Two-electron density-matrix bounds for MgC at 2.5 Å, (6e, 8o)

The bond is stretched from 2.11 to 2.5 Å. H is the Coulomb Hamiltonian of 6 electrons in the 8 natural orbitals of a ¹A₂ CASSCF/cc-pVDZ solution, with 6 inner orbitals (4 a₁, 1 b₁, 1 b₂) kept full. This finite model is defined by its integrals in double precision, and its lower bounds say nothing about the continuum.

Orbitals (C2v labels; main atomic weights; outer means beyond the valence shells):
1 (a₁): C 2sσ
2 (a₁): σ; Mg 3s 64%, C 2p 27%
3 (b₁), 4 (b₂): C 2pπ
5 (a₁): σ*; C 2p 68%, Mg 3s 26%
6 (b₁), 7 (b₂): Mg 3pπ
8 (a₁): outer C dδ

The determinant Φ with occupations |22200000⟩ lies at −237.1931 hartree. E is H's lowest singlet eigenvalue, in millihartree (mEh) from there, and −E will be called the correlation energy. How closely does each positivity condition bound E, and what does it forbid?

Energy bounds are rounded outwards (lower ones down, upper ones up). The gaps and percentages that follow come from the printed numbers.

⟨H⟩ is linear in the one- and two-electron density matrices (the moments), so its minimum under conditions that every state obeys is a lower bound, here certified in interval arithmetic. The minimizing moments are called the optimum. With annihilators a, occupations n = a†a and their total N, ⟨B†B⟩ ≥ 0 for any linear combination B of monomials aa (D), a†a† (Q) or a†a (G). For aaa (T1) or a†aa (T2), the three-electron terms cancel in ⟨B†B + BB†⟩ ≥ 0. The moments are spin-invariant, and obey the sum rules ⟨X(N − 6)⟩ = ⟨XS_z⟩ = 0 for X = 1 or a†a. So the 6 electrons form 6 singlet and 9 triplet pairs, and the 10 holes 15 and 30. The 352 distinct moments fill blocks of these sizes.
operators | A₁ | A₂ | B₁ | B₂
D, Q, spin 0 | 16 | 4 | 8 | 8
D, Q, spin 1 | 8 | 4 | 8 | 8
G, spin 0 | 24 | 8 | 16 | 16
G, spin 1 | 24 | 8 | 16 | 16
T1, spin 1/2 | 52 | 32 | 42 | 42
T1, spin 3/2 | 12 | 16 | 14 | 14
T2, spin 1/2 | 160 | 96 | 128 | 128
T2, spin 3/2 | 64 | 48 | 56 | 56

Full CI (272 ¹A₂ functions) gives a state Ψ with the leading weights |22110000⟩ 0.851, |20112000⟩ 0.049, |21011100⟩ 0.024, |21101010⟩ 0.024, |22000110⟩ 0.0091, |12110001⟩ 0.0067 and occupations 1.967, 1.809, 0.962, 0.962, 0.178, 0.057, 0.057, 0.009. By symmetry Φ has no weight in it, so the correlation energy here includes a change of configuration. Another singlet lies only about 13 mEh higher, so an optimum may resemble a mixture of states more than Ψ. Ψ proves E ≤ −121.80 and is numerically exact, so a lower bound's gap to that is its own slack.

In the ladder, Pauli caps each spin orbital at one electron. An eigenvalue is the least value of a condition's mean square over B with coefficients of norm 1, and the last column has those below −10⁻⁵ of the next two conditions, at each optimum.
conditions | E ≥ | gap | gap over −E | seconds | eigenvalues
D | −1513 | 1391.2 | 1142% | 0.1 | Q −1.9, G −5.9
D+Pauli | −1159 | 1037.2 | 852% | 0.1 | Q −1.0, G −2.7
DQ | −644 | 522.2 | 429% | 0.1 | G −1.2, T1 −0.39
DG | −171.0 | 49.2 | 40% | 0.2 | Q −0.13, T1 −0.14
DQG | −150.0 | 28.2 | 23% | 0.2 | T1 −0.045, T2 −0.058
DQG+T1 | −142.3 | 20.5 | 17% | 0.5 | T2 −0.016
DQG+T2 | −125.79 | 3.99 | 3.3% | 2.1 | T1 −0.00018
DQG+T1+T2 | −125.76 | 3.96 | 3.3% | 3.0 | –

D alone lets orbital 2 [σ] hold 2.72 electrons, and Pauli closes 25% of the D gap.

The D+Pauli optimum violates Q, for example on orbitals 1 [C 2sσ] and 2 [σ]. Take B₁ = a†₁↑a†₁↓ and B₂ = a†₂↑a†₂↓.
rounded mean of | Ψ | D+Pauli
B₁†B₁ = (1−n₁↑)(1−n₁↓) = 1 − n₁↑ − n₁↓ + n₁↑n₁↓ | 0.010 | 0.199
B₂†B₂ = (1−n₂↑)(1−n₂↓) = 1 − n₂↑ − n₂↓ + n₂↑n₂↓ | 0.067 | −0.042
B₁†B₂ = a₁↓a₁↑a†₂↑a†₂↓ = a†₂↑a†₂↓a₁↓a₁↑ | 0.014 | −0.861
The last column's −0.042 for B₂ is already impossible, and the cross term makes it worse. For B = B₁ + B₂, ⟨B†B⟩ = 0.199 − 0.042 − 2×0.861 = −1.565, against 0.105 in Ψ. In all, Q closes 50% of the D+Pauli gap. Imposing this 2×2 block alone gives E ≥ −1125, or 6.6% of the gain from Q. All of Q on these 2 orbitals gives E ≥ −1068, or 18% of that gain.

The DQ optimum violates G, for example on orbitals 3, 4 [C 2pπ] and 6, 7 [Mg 3pπ]. Take B₁ = a†₃↑a₆↑ and B₂ = a†₄↓a₇↓.
rounded mean of | Ψ | DQ
B₁†B₁ = (1−n₃↑)n₆↑ = n₆↑ − n₃↑n₆↑ | 0.024 | −0.150
B₂†B₂ = (1−n₄↓)n₇↓ = n₇↓ − n₄↓n₇↓ | 0.024 | −0.150
B₁†B₂ = a†₆↑a₃↑a†₄↓a₇↓ = −a†₄↓a†₆↑a₇↓a₃↑ | 0.009 | −0.418
The last column's −0.150 for B₁ is already impossible, and the cross term makes it worse. For B = B₁ + B₂, ⟨B†B⟩ = −0.150 − 0.150 − 2×0.418 = −1.136, against 0.066 in Ψ. In all, G closes 95% of the DQ gap. Imposing this 2×2 block alone gives E ≥ −631, or 2.6% of the gain from G. All of G on these 4 orbitals gives E ≥ −604, or 8.1% of that gain.

The DG optimum violates Q, for example on orbitals 1 [C 2sσ] and 3, 4 [C 2pπ]. Take B₁ = a†₃↑a†₃↓, B₂ = a†₄↑a†₄↓ and B₃ = a†₁↑a†₁↓.
rounded mean of | Ψ | DG
B₁†B₁ = (1−n₃↑)(1−n₃↓) = 1 − n₃↑ − n₃↓ + n₃↑n₃↓ | 0.043 | 0.270
B₂†B₂ = (1−n₄↑)(1−n₄↓) = 1 − n₄↑ − n₄↓ + n₄↑n₄↓ | 0.043 | 0.270
B₃†B₃ = (1−n₁↑)(1−n₁↓) = 1 − n₁↑ − n₁↓ + n₁↑n₁↓ | 0.010 | 0.047
B₁†B₂ = a₃↓a₃↑a†₄↑a†₄↓ = a†₄↑a†₄↓a₃↓a₃↑ | 0.000 | −0.176
B₁†B₃ = a₃↓a₃↑a†₁↑a†₁↓ = a†₁↑a†₁↓a₃↓a₃↑ | −0.005 | −0.087
B₂†B₃ = a₄↓a₄↑a†₁↑a†₁↓ = a†₁↑a†₁↓a₄↓a₄↑ | −0.005 | −0.087
For B = B₁ + B₂ + B₃, the last column gives ⟨B†B⟩ = 0.270 + 0.270 + 0.047 − 2×0.176 − 2×0.087 − 2×0.087 = −0.113, against 0.076 in Ψ. In all, Q closes 43% of the DG gap. Imposing this 3×3 block alone gives E ≥ −169.7, or 6.2% of the gain from Q. All of Q on these 3 orbitals gives E ≥ −169.7, or 6.2% of that gain.

The DQG optimum violates T1, for example on orbitals 1 [C 2sσ], 2 [σ] and 5 [σ*]. Take B₁ = a₂↑a₁↓a₁↑ and B₂ = a₅↓a₅↑a₂↑ (braces are anticommutators).
rounded mean of | Ψ | DQG
{B₁†, B₁} = n₁↑n₁↓n₂↑ + (1−n₁↑)(1−n₁↓)(1−n₂↑) = 1 − n₁↑ − n₁↓ − n₂↑ + n₁↑n₁↓ + n₁↑n₂↑ + n₁↓n₂↑ | 0.886 | 0.888
{B₂†, B₂} = n₂↑n₅↑n₅↓ + (1−n₂↑)(1−n₅↑)(1−n₅↓) | 0.017 | 0.010
{B₁†, B₂} = [n₂↑ + (1−n₂↑)]a†₁↑a†₁↓a₅↓a₅↑ = a†₁↑a†₁↓a₅↓a₅↑ | −0.060 | −0.117
In the last column the cross term's size exceeds the Cauchy–Schwarz limit √(0.888×0.010) = 0.094. For B = B₁ + 6B₂, ⟨B†B + BB†⟩ = 0.888 + 36×0.010 − 12×0.117 = −0.156, against 0.778 in Ψ. In all, T1 closes 27% of the DQG gap. Imposing this 2×2 block alone gains next to nothing. All of T1 on these 3 orbitals gains next to nothing.

The DQG optimum violates T2, for example on orbitals 1 [C 2sσ], 2 [σ] and 5 [σ*]. Take B₁ = a†₅↓a₂↑a₁↑ and B₂ = a†₁↓a₅↑a₂↑.
rounded mean of | Ψ | DQG
{B₁†, B₁} = n₁↑n₂↑(1−n₅↓) + (1−n₁↑)(1−n₂↑)n₅↓ = n₅↓ + n₁↑n₂↑ − n₁↑n₅↓ − n₂↑n₅↓ | 0.869 | 0.861
{B₂†, B₂} = (1−n₁↓)n₂↑n₅↑ + n₁↓(1−n₂↑)(1−n₅↑) | 0.018 | 0.011
{B₁†, B₂} = [n₂↑ + (1−n₂↑)]a†₁↑a†₁↓a₅↓a₅↑ = a†₁↑a†₁↓a₅↓a₅↑ | −0.060 | −0.117
In the last column the cross term's size exceeds the Cauchy–Schwarz limit √(0.861×0.011) = 0.097. For B = B₁ + 6B₂, ⟨B†B + BB†⟩ = 0.861 + 36×0.011 − 12×0.117 = −0.147, against 0.797 in Ψ. In all, T2 closes 86% of the DQG gap. Imposing this 2×2 block alone gains next to nothing. All of T2 on these 3 orbitals gives E ≥ −148.5, or 6.2% of the gain from T2.

The DQG+T1 optimum violates T2, for example on orbitals 3, 4 [C 2pπ] and 6, 7 [Mg 3pπ]. Take B₁ = a†₄↓a₇↑a₆↑ and B₂ = a†₆↓a₆↑a₃↑.
rounded mean of | Ψ | DQG+T1
{B₁†, B₁} = (1−n₄↓)n₆↑n₇↑ + n₄↓(1−n₆↑)(1−n₇↑) = n₄↓ − n₄↓n₆↑ − n₄↓n₇↑ + n₆↑n₇↑ | 0.4605 | 0.4630
{B₂†, B₂} = n₃↑n₆↑(1−n₆↓) + (1−n₃↑)(1−n₆↑)n₆↓ | 0.0238 | 0.0059
{B₁†, B₂} = −[n₆↑ + (1−n₆↑)]a†₆↓a†₇↑a₄↓a₃↑ = −a†₆↓a†₇↑a₄↓a₃↑ | −0.0512 | −0.0579
In the last column the cross term's size exceeds the Cauchy–Schwarz limit √(0.4630×0.0059) = 0.0523. For B = B₁ + 7B₂, ⟨B†B + BB†⟩ = 0.4630 + 49×0.0059 − 14×0.0579 = −0.0585, against 0.9099 in Ψ. In all, T2 closes 81% of the DQG+T1 gap. Imposing this 2×2 block alone gains next to nothing. All of T2 on these 4 orbitals gains next to nothing.

The optima's moments, here and above, are uncertified. In this selection, n with no arrow counts both spins, and S is an orbital's spin.
rounded mean of | Ψ | DQG+T1+T2 | DQG+T1 | DQG | DQ
n₁ | 1.967 | 1.960 | 1.945 | 1.934 | 1.354
n₂ | 1.809 | 1.778 | 1.745 | 1.753 | 1.231
n₃, n₄ | 0.962 | 0.963 | 0.968 | 0.973 | 0.882
n₅ | 0.178 | 0.201 | 0.231 | 0.214 | 0.416
n₆, n₇ | 0.057 | 0.062 | 0.066 | 0.070 | 0.615
n₈ | 0.009 | 0.009 | 0.012 | 0.013 | 0.006
a†₅↑a†₅↓a₂↓a₂↑ | −0.213 | −0.213 | −0.243 | −0.226 | −0.257
a†₅↑a†₅↓a₁↓a₁↑ | −0.060 | −0.061 | −0.087 | −0.117 | −0.139
a†₆↑a†₆↓a₂↓a₂↑ | −0.059 | −0.059 | −0.078 | −0.076 | −0.138
S₃·S₄ | −0.683 | −0.653 | −0.600 | −0.621 | 0.000
S₂·S₅ | −0.026 | −0.027 | −0.025 | −0.034 | −0.080

So −125.76 ≤ E ≤ −121.80.